Zero-point energy of ²³Na¹⁴N⁻ from local energies

The ⁴Σ⁻ state of ²³Na¹⁴N⁻, not rotating and with electron spin ignored, is modelled in cm⁻¹ on the whole line by

H = −4.359 d²/dx² + V, V = 5830y² + 200y⁴, y = 1 − e⁻ˣ < 1.

Here x = 1.5(r − 2.339) for a bond length r in Å, and the reduced mass 8.7024 u gives the kinetic coefficient K = 4.359. V was fitted to B3LYP/def2-TZVPPD energies from 2.03 to 2.98 Å (rms error 3 cm⁻¹ about its unrounded minimum) and made to keep a single well outside that range; the rounded numbers define H.

Enclose the lowest eigenvalue E₀, and test the spectroscopic formulas for ²³Na¹⁴N⁻ against it. All claims are about this model, not about experiment.

Bounds, including any figure marked "at least", are rounded outwards (lower ones down, upper ones up). Slacks and percentages come from the printed numbers.

Expanding, V = 5830(x² − x³ + 0.6176x⁴ + …). Perturbation theory then gives levels Y₀₀ + ωₑ(v + ½) − ωₑxₑ(v + ½)², with ωₑ = 2√(4.359·5830) = 318.82892, ωₑxₑ = 4.13469 and Dunham's constant Y₀₀ = 0.05608.

A Morse curve D(y − η)² has levels (2v + 1)√(KD)(1 − η) − K(v + ½)². With D = 5835 and η = 0, V minus that curve is about −5y² + 200y⁴, which is at least −0.04 (lowest at y = −0.112). So

E₀ ≥ √(4.359·5835) − 4.359/4 − 0.04 ≥ 158.353.

For A = d/dx + W(y), H = K A†A + U with U = V − KW² + K(1 − y)dW/dy, so E₀ ≥ min U. A linear W repeats the Morse comparison. A term wy² in W keeps U bounded below for |w| < √(200/4.359) = 6.77. Take

W = −0.5 + 36.59y,
U ≈ 158.4061 − 5.952y² + 200y⁴.

U has minima 158.3618 at y = −0.122 and 158.3618 at y = 0.122, so E₀ ≥ 158.361. That removes 9.7% of the Morse bound's slack. It is still 0.075 under the best upper bound below, 158.4356545. In an uncertified grid solution the discarded K⟨A†A⟩ accounts for 9.3×10⁻⁵ cm⁻¹, and the rest is the mean of U above the bound.

From above, take φ = exp(−36.1x − 36.6e⁻ˣ). Integrating by parts, 73.2⟨yⁿ⁺¹⟩ = (1 − n)⟨yⁿ⟩ + n⟨yⁿ⁻¹⟩, so ⟨y⟩ = 0.01366, ⟨y²⟩ = 0.0136612022, ⟨y³⟩ = 0.0001866 and ⟨y⁴⟩ = 0.0005547862. The kinetic energy is 4.359·36.1/2, and

E₀ ≤ ⟨H⟩ ≈ 78.6799500 + 79.6448087 + 0.1109572, at most 158.435716.

The local energy Hφ/φ ≈ 158.45 − 9.142y² + 200y⁴ has variance σ² = 0.064677. Also V ≥ 5850y² − 1, which puts E₁ above 468.2. Temple's inequality, E₀ ≥ ⟨H⟩ − σ²/(E₁ − ⟨H⟩), then lowers ⟨H⟩ by 0.064677/(468.2 − 158.435716) ≈ 0.0002088, to E₀ ≥ 158.435507.

Now multiply φ by a polynomial F(y). Any positive ψ gives Barta's bound E₀ ≥ min Hψ/ψ, which is the factorization with W = −ψ′/ψ; a linear program chooses F for it. Temple's bound uses the F of lowest energy (Ritz's). Each slack is the distance below 158.4356545, relative to the anharmonic shift |E₀ − ωₑ/2| = 0.979.

degree ≤ | Barta | slack | Temple | slack | Ritz (upper) | time
0 | 158.345 | 9.3% | 158.435507 | 0.015% | 158.435716 | 100 ms
2 | 158.360 | 7.7% | 158.435560 | 0.0097% | 158.435682 | 500 ms
4 | 158.363 | 7.4% | 158.4356492 | 0.00054% | 158.4356558 | 900 ms
6 | 158.4328 | 0.29% | 158.4356544 | 1.0×10⁻⁵% | 158.4356545 | 800 ms
8 | 158.43552 | 0.014% | 158.4356544 | 1.0×10⁻⁵% | 158.4356545 | 1.3 s

Barta's certificate for degree ≤ 4 is F = 1 + 0.0004y + 0.006y² + 0.013y³ + 0.002y⁴. Its local energy dips to 158.3638 at y = −0.127 and 158.3647 at y = 0.104, while φ has an rms width of 0.12 in y. Sturm's theorem shows that neither F nor (H − 158.363)(Fφ)/φ has a root with y ≤ 1.

Barta's bound passes Temple's for φ alone at degree 8. For ²³Na¹⁴N⁻ the best enclosure is 158.4356544 ≤ E₀ ≤ 158.4356545 cm⁻¹. Hence ωₑ/2 = 159.414 is too high by at least 0.97, ωₑ/2 − ωₑxₑ/4 = 158.3808 is too low by at least 0.054 and ωₑ/2 − ωₑxₑ/4 + Y₀₀ = 158.43687 is too high by at least 0.0012.

Gaps and ratios use the printed bounds unless stated. Intermediate decimals and uncertified values are each rounded from full precision, but the tested formulas use the printed constants. The final lower bound is the table's at degree 6, and the worked certificates are lower rungs.